Consistent marginals for a spin-½ chain with ZZZ, XX and Z terms

Each site n ∈ ℤ has a spin ½, with Pauli matrices Xₙ, Yₙ, Zₙ, and

H = Σₙ [ZₙZₙ₊₁Zₙ₊₂ − 0.75 XₙXₙ₊₁ − Zₙ].

Bound the ground-state energy per site, e, by requiring a cluster's density matrix to look translation invariant.

Gaps and percentages come from the printed, rounded numbers, unless stated otherwise.

On sites 1…6, sharing each term equally among its copies gives

K = (1/4) (Z₁Z₂Z₃ + Z₂Z₃Z₄ + Z₃Z₄Z₅ + Z₄Z₅Z₆) − (3/20) (X₁X₂ + X₂X₃ + X₃X₄ + X₄X₅ + X₅X₆) − (1/6) (Z₁ + Z₂ + Z₃ + Z₄ + Z₅ + Z₆),

whose translates add up to H. The sectors of K begin at −1.5756 for even parity of the number of steps down from all spins up and −1.417 for odd. So e ≥ −1.5756 (bounds are verified and rounded outwards). Averaged over translations, the true state has the same reduced density matrix (marginal) on sites 1…5 and on 2…6, and minimizing ⟨K⟩ under that condition raises the bound to −1.5245. To see what matters, each row below requires one more operator to have the same mean on all its copies in the cluster. Each was picked for its gain and simplicity, from up to 13 tried at that step.

operator | copies' means in the previous optimal density matrix | e ≥ | part of the full gain so far | lost if only this row is dropped (from unrounded values)
XₙXₙ₊₁ | 0.63, 0.63, 0.23, 0.63, 0.63 | −1.5366 | 76% | 76%
Zₙ | 0.46, 0.18, 0.37, 0.37, 0.18, 0.46 | −1.5342 | 81% | 21%
ZₙZₙ₊₁ | −0.338, −0.291, −0.290, −0.291, −0.338 | −1.5251 | 99% | 18%

The multipliers of these conditions add terms that cancel between translates. Rounded, they give the certificate

K′ = 0.24 Z₁Z₂Z₃ + 0.26 Z₂Z₃Z₄ + 0.26 Z₃Z₄Z₅ + 0.24 Z₄Z₅Z₆ − 0.08 X₁X₂ − 0.12 X₂X₃ − 0.35 X₃X₄ − 0.12 X₄X₅ − 0.08 X₅X₆ + 0.02 Z₁ − 0.14 Z₂ − 0.38 Z₃ − 0.38 Z₄ − 0.14 Z₅ + 0.02 Z₆ − 0.16 Z₁Z₂ + 0.14 Z₂Z₃ + 0.04 Z₃Z₄ + 0.14 Z₄Z₅ − 0.16 Z₅Z₆.

The sectors of K′ begin at −1.5256 for even parity and −1.524 for odd. So e ≥ −1.5256. The last row's −1.5251 uses the multipliers before rounding, and the full −1.5245 uses all the conditions, in separate certificates.

On sites 1…7, equal shares give −1.633, and equal marginals on 1…6 and on 2…7 give −1.480.

operator | copies' means in the previous optimal density matrix | e ≥ | part of the full gain so far | lost if only this row is dropped (from unrounded values)
Zₙ | 0.90, 0.05, 0.03, 0.92, 0.03, 0.05, 0.90 | −1.528 | 69% | 48%
XₙXₙ₊₁ | 0.50, 0.59, 0.33, 0.33, 0.59, 0.50 | −1.507 | 82% | 8%
ZₙZₙ₊₁Zₙ₊₂ | −0.854, −0.796, −0.841, −0.796, −0.854 | −1.498 | 88% | 6%

Rounded, the multipliers of these conditions give

K″ = 0.14 Z₁Z₂Z₃ + 0.36 Z₂Z₃Z₄ + 0.36 Z₄Z₅Z₆ + 0.14 Z₅Z₆Z₇ − 0.13 X₁X₂ − 0.01 X₂X₃ − 0.235 X₃X₄ − 0.235 X₄X₅ − 0.01 X₅X₆ − 0.13 X₆X₇ − 0.04 Z₁ − 0.16 Z₂ − 0.17 Z₃ − 0.26 Z₄ − 0.17 Z₅ − 0.16 Z₆ − 0.04 Z₇.

The sectors of K″ begin at −1.506 for even parity and −1.491 for odd. So e ≥ −1.506. The last row's −1.498 uses the multipliers before rounding, and the full −1.480 uses all the conditions, in separate certificates.

Matrix-product states of bond dimension χ give e ≤ −1.450 (χ = 2), −1.453 (χ = 4) and −1.454 (χ = 8 to 32). The best product state found has −1.333, so the correlation energy is about 0.121. The table's three lower bounds impose no condition, equal means for the terms of H, and equal marginals. The gap from the third to −1.454 is given relative to the correlation energy.

cluster | states | no condition | terms of H | marginals | gap | time
1, 2, 3 | 8 | −1.942 | −1.931 | −1.931 | 394% | 0.4 s
1…4 | 16 | −1.838 | −1.559 | −1.546 | 76% | 0.03 s
1…5 | 32 | −1.747 | −1.536 | −1.535 | 67% | 0.04 s
1…6 | 64 | −1.5756 | −1.530 | −1.5245 | 58% | 0.07 s
1…7 | 128 | −1.633 | −1.498 | −1.480 | 21% | 0.8 s

Hence −1.480 ≤ e ≤ −1.454. The lower bound comes from the marginals on sites 1…7, by a separate certificate that is not printed. On sites 1…7, operators outside H close 41% of the gap left at −1.498.

uncertified mean | optimum on 6 spins | on 7 | trial state
ZₙZₙ₊₁Zₙ₊₂ | −0.854 | −0.853 | −0.883
XₙXₙ₊₁ | 0.470 | 0.407 | 0.334
Zₙ | 0.317 | 0.321 | 0.321
ZₙZₙ₊₁ | −0.314 | −0.315 | −0.319

The optimum has entropy under 0.01 bits on sites 1…6 but 0.93 on 1…5, a drop that no translation-invariant state can have. On 1…7 the drop is 0.20 bits.

With coefficient g on O = Zₙ, equal marginals within sites 1…6 and freshly optimized trial states with χ ≤ 16 give:

g | e ≥ | e ≤ | product state | gap | ⟨O⟩ at the optimum | in the trial state
−0.25 | −1.298 | −1.218 | −1.083 | 59% | 0.268 | 0.301
−0.5 | −1.370 | −1.295 | −1.167 | 59% | 0.300 | 0.312
−1 | −1.5245 | −1.454 | −1.333 | 58% | 0.317 | 0.321
−1.5 | −1.685 | −1.632 | −1.500 | 40% | 0.324 | 0.373
−2 | −1.871 | −1.829 | −1.667 | 26% | 0.411 | 0.414